Gap of an XYZ ferromagnet at its factorizing field on the checkerboard lattice

Spins ½ sit on the checkerboard lattice (each site has 4 axial bonds and 2 diagonal bonds). H sums a term h over the bonds: P + 2Q on axial bonds and (1/2)P + Q on diagonal bonds, where P projects on |↑↑⟩ − 2|↓↓⟩ and Q on the singlet. Bound the least nonzero level Δ in the limit of large tori.

All bounds are rounded outwards (lower ones down, upper ones up). The percentage width comes from the printed bounds.

In Pauli matrices, h = 3/4 − (7/10)XX′ − (3/10)YY′ − (1/4)ZZ′ − (3/20)(Z + Z′) on axial bonds and h = 3/8 − (7/20)XX′ − (3/20)YY′ − (1/8)ZZ′ − (3/40)(Z + Z′) on diagonal bonds. The two uniform products of |↑⟩ ± (√2/2)|↓⟩ have zero energy, and overlap by 1/3 per site.

Upper bounds. Call one ground state's spin 0 and the orthogonal spin 1. Then h on axial bonds gives 01 the energy 7/5 and 11 the energy 1/5, with amplitude −3/5 for 01 ↔ 10 and −√2/5 for 01 ↔ 11; h on diagonal bonds gives 01 the energy 7/10 and 11 the energy 1/10, with amplitude −3/10 for 01 ↔ 10 and −√2/10 for 01 ↔ 11. Waves of a few flips become orthogonal to both ground states on large tori. One flip spread evenly over all sites costs 4 × 4/5 + 2 × 2/5 = 4. The normalized uniform waves of one flip, two on axial bonds and two on diagonal bonds have the matrix [[4,−4/5,−√2/5], [−4/5,54/5,−6√2/5], [−√2/5,−6√2/5,127/10]], whose lowest level gives Δ ≤ 3.89. Bloch waves of all configurations within 1, 2, 3, 4 moves of one flip (8, 46, 270, 1654 per cell, 0.8 s) give 3.89, 3.87, 3.87, 3.86, and 97.0% of the best one's weight is on single flips.

Lower bounds come from H² ≥ γH. In H², products of disjoint bonds are ≥ 0, and adjacent ones obey {h,h′} ≥ −c(h + h′), with c set by the worse parity sector of three spins:
axial then axial, on ↓↑↑, ↑↓↑, ↑↑↓, ↓↓↓: h + h′ = [[6,−5,0,−2], [−5,10,−5,0], [0,−5,6,−2], [−2,0,−2,8]]/5, {h,h′} = [[10,−30,29,−18], [−30,50,−30,20], [29,−30,10,−18], [−18,20,−18,32]]/25, c = 19/30
axial then diagonal, on ↓↑↑, ↑↓↑, ↑↑↓, ↓↓↓: h + h′ = [[11,−10,0,−2], [−10,15,−5,0], [0,−5,7,−4], [−2,0,−4,12]]/10, {h,h′} = [[10,−30,29,−18], [−30,50,−30,20], [29,−30,10,−18], [−18,20,−18,32]]/50, c = 0.4496 ≤ 0.45
diagonal then diagonal, on ↓↑↑, ↑↓↑, ↑↑↓, ↓↓↓: h + h′ = [[6,−5,0,−2], [−5,10,−5,0], [0,−5,6,−2], [−2,0,−2,8]]/10, {h,h′} = [[10,−30,29,−18], [−30,50,−30,20], [29,−30,10,−18], [−18,20,−18,32]]/100, c = 19/60
Also h ≤ h² ≤ 2h on axial bonds and (1/2)h ≤ h² ≤ h on diagonal bonds. So the weakest bonds, the axial ones, are left with γ = 1 − 4 × 0.45 − 6 × 19/30 ≈ −4.6, which proves nothing.

Knabe's argument squares the star of bonds at each site, which counts each adjacent pair once and each h² twice. The star of 6 has gap ≥ 0.64. Then the weakest bonds, the axial ones, are left with γ = 0.64 + 0.64 − 2 ≈ −0.72, which proves nothing.
The triangles of bonds have gap (47 − 3√65)/20 ≥ 1.14. Square each instead, correct the count of h², and pay c for the adjacent pairs left over. Then the weakest bonds, the axial ones, are left with γ = 2 × 1.14 − 2 − 2 × 0.45 − 4 × 19/30 ≈ −3.2, which proves nothing.

A semidefinite program instead splits H² − γH, sharing out its nearby products and each P and Q among clusters so that every cluster's operator is ≥ 0:
clusters added | shapes so far | unknown weights | Δ ≥ | seconds
three connected sites | 5 | 14 | fails (≈ −0.14) | 0.03
a site with its neighbours and all their mutual bonds | 6 | 44 | 1.93 | 0.3
loops of 3, 4 and 8 sites | 8 | 58 | 2.73 | 1
all connected sets of 4 | 23 | 198 | 2.73 | 1
all connected sets of 5 | 78 | 1101 | 3.39 | 4
Without the products of disjoint bonds, the last row would give 1.38.

So 3.39 ≤ Δ ≤ 3.86, a width of 12% of the upper bound.